Is HHgBr linear or bent?

Let ρ be the departure of the H–Hg–Br angle of HHgBr from 180°, in radians, and model the bend as motion in a whole plane with radius ρ. In cm⁻¹,

H = −6.39∇² + V, V = 10459ρ² − 2612ρ⁴ + 560ρ⁶.

V was fitted to CCSD(T)/def2-TZVPP energies along a relaxed scan to ρ = 0.8 (rms error under 0.5 cm⁻¹), and K = 6.39 comes from the mass-weighted length of that path's inner part; the rounded numbers define H. Its levels E(n, ℓ) have n radial nodes and angular momentum ℓ. Bound γ = 1 − 4[E(0,1) − E(0,0)]/[E(1,0) − E(0,0)], which is −1 for a harmonic linear molecule and +1 for a rigidly bent one. All claims are about this model, not about experiment.

Bounds, including derived ones, are rounded outwards (lower ones down, upper ones up). Slacks come from the printed numbers.

V is lowest at 180°, with harmonic quantum 2√(6.39·10459) = 517.0. Put t = ρ². The uncertainty relation in sector ℓ is ⟨−∇²⟩⟨t⟩ ≥ (ℓ + 1)², so a line under V(t) gives a bound. V exceeds its tangent at t = b by (−2612 + 1120b + 560t)(t − b)², which is nonnegative only for b ≥ 2.33. For ℓ = 0, b = 2.3322 gives −0.35 + 2√(6.39·7413.3707), so E(0,0) ≥ 434. For ℓ = 1, b = 2.3322 gives −0.35 + 4√(6.39·7413.3707), so E(0,1) ≥ 870. For ℓ = 2, b = 2.3322 gives −0.35 + 6√(6.39·7413.3707), so E(0,2) ≥ 1305.

From above, the radial function ρ^p exp(−kt) has ⟨tʲ⟩ = (p + 1)…(p + j)/(2k)ʲ and kinetic energy 2Kk(1 + ℓ²/p), or 2Kk at ℓ = 0. For ℓ = 0, p = 0 and k = 20 give kinetic energy 255.60000 and ⟨V⟩ = 261.47500 − 3.26500 + 0.05250, so E(0,0) ≤ 513.8625. For ℓ = 1, p = 1 and k = 19.9 give kinetic energy 508.6440 and ⟨V⟩ = 525.5779 − 9.8937 + 0.2132, so E(0,1) ≤ 1024.542. For ℓ = 2, p = 2 and k = 19.7 give kinetic energy 755.2980 and ⟨V⟩ = 796.3706 − 20.1912 + 0.5494, so E(0,2) ≤ 1532.027.

Barta's bound, the least local energy Hψ/ψ of a nodeless radial function, can follow the shape of V. The function exp(−9.709t)(1 + 0.247t)^(−42) has local energy

(513.321 + 272.557t + 107.87t² − 239.23t³ + 117.284t⁴ + 34.165t⁵)/(1 + 0.247t)²,

which dips to 513.321 at t = 0 and 513.884 at t = 0.83. The table gives its minimum, checked by Sturm's theorem, and each bound's slack, which is its distance to the opposite bound in the last row of the final table, relative to the zero-point energy 513.9.

ℓ | Barta's function | bound | slack | slack of the tangent | slack from above
0 | exp(−9.709t)(1 + 0.247t)^(−42) | 513.32 | 0.10% | 16% | 0.00099%
1 | ρ exp(−7.8246t)(1 + 0.207t)^(−59) | 1024.32 | 0.040% | 30% | 0.0034%
2 | ρ² exp(−10.286t)(1 + 0.269t)^(−36) | 1531.29 | 0.14% | 44% | 0.0060%

E(1,0) has a node, so Barta's bound does not reach it. Write V = −437.76 + 7598.2ρ² + (76 + 560ρ²)(ρ² − 2.4)², and replace the square of R = ρ² − 2.4 by RPR ≤ R², where P projects on N states of the oscillator in front (and likewise for ρR, with ρ times those states), as Bazley and Fox do. That lowers every level and leaves a finite matrix. With Ritz values from above, in N + 2 states:

N | E(0,0) | E(0,1) | E(0,2) | E(1,0) | γ | time
1 | [504.8, 513.9] | [1003, 1025] | [1495, 1533] | [983, 1530] | [−3.5, −0.9] | 10 ms
2 | [513.790, 513.858] | [1024.32, 1024.53] | [1531.59, 1532.00] | [1495, 1529] | [−1.083, −1.011] | 10 ms
3 | [513.85662, 513.85744] | [1024.5214, 1024.5245] | [1531.9889, 1531.9961] | [1528.32, 1528.84] | [−1.0136, −1.0125] | 10 ms
4 | [513.85742, 513.85744] | [1024.5244, 1024.5245] | [1531.9958, 1531.9961] | [1528.8208, 1528.8306] | [−1.01256, −1.01253] | 10 ms
5 | [513.85743, 513.85744] | [1024.5244, 1024.5245] | [1531.9960, 1531.9961] | [1528.8303, 1528.8306] | [−1.01254, −1.01253] | 20 ms

So in this model HHgBr is close to the linear limit. E(1,0) − E(0,2), which is zero for an oscillator, lies in [−3.1658, −3.1654].

Gaps and ratios use the printed bounds unless stated. Intermediate decimals and uncertified values are each rounded from full precision. The verdict uses the row N = 5.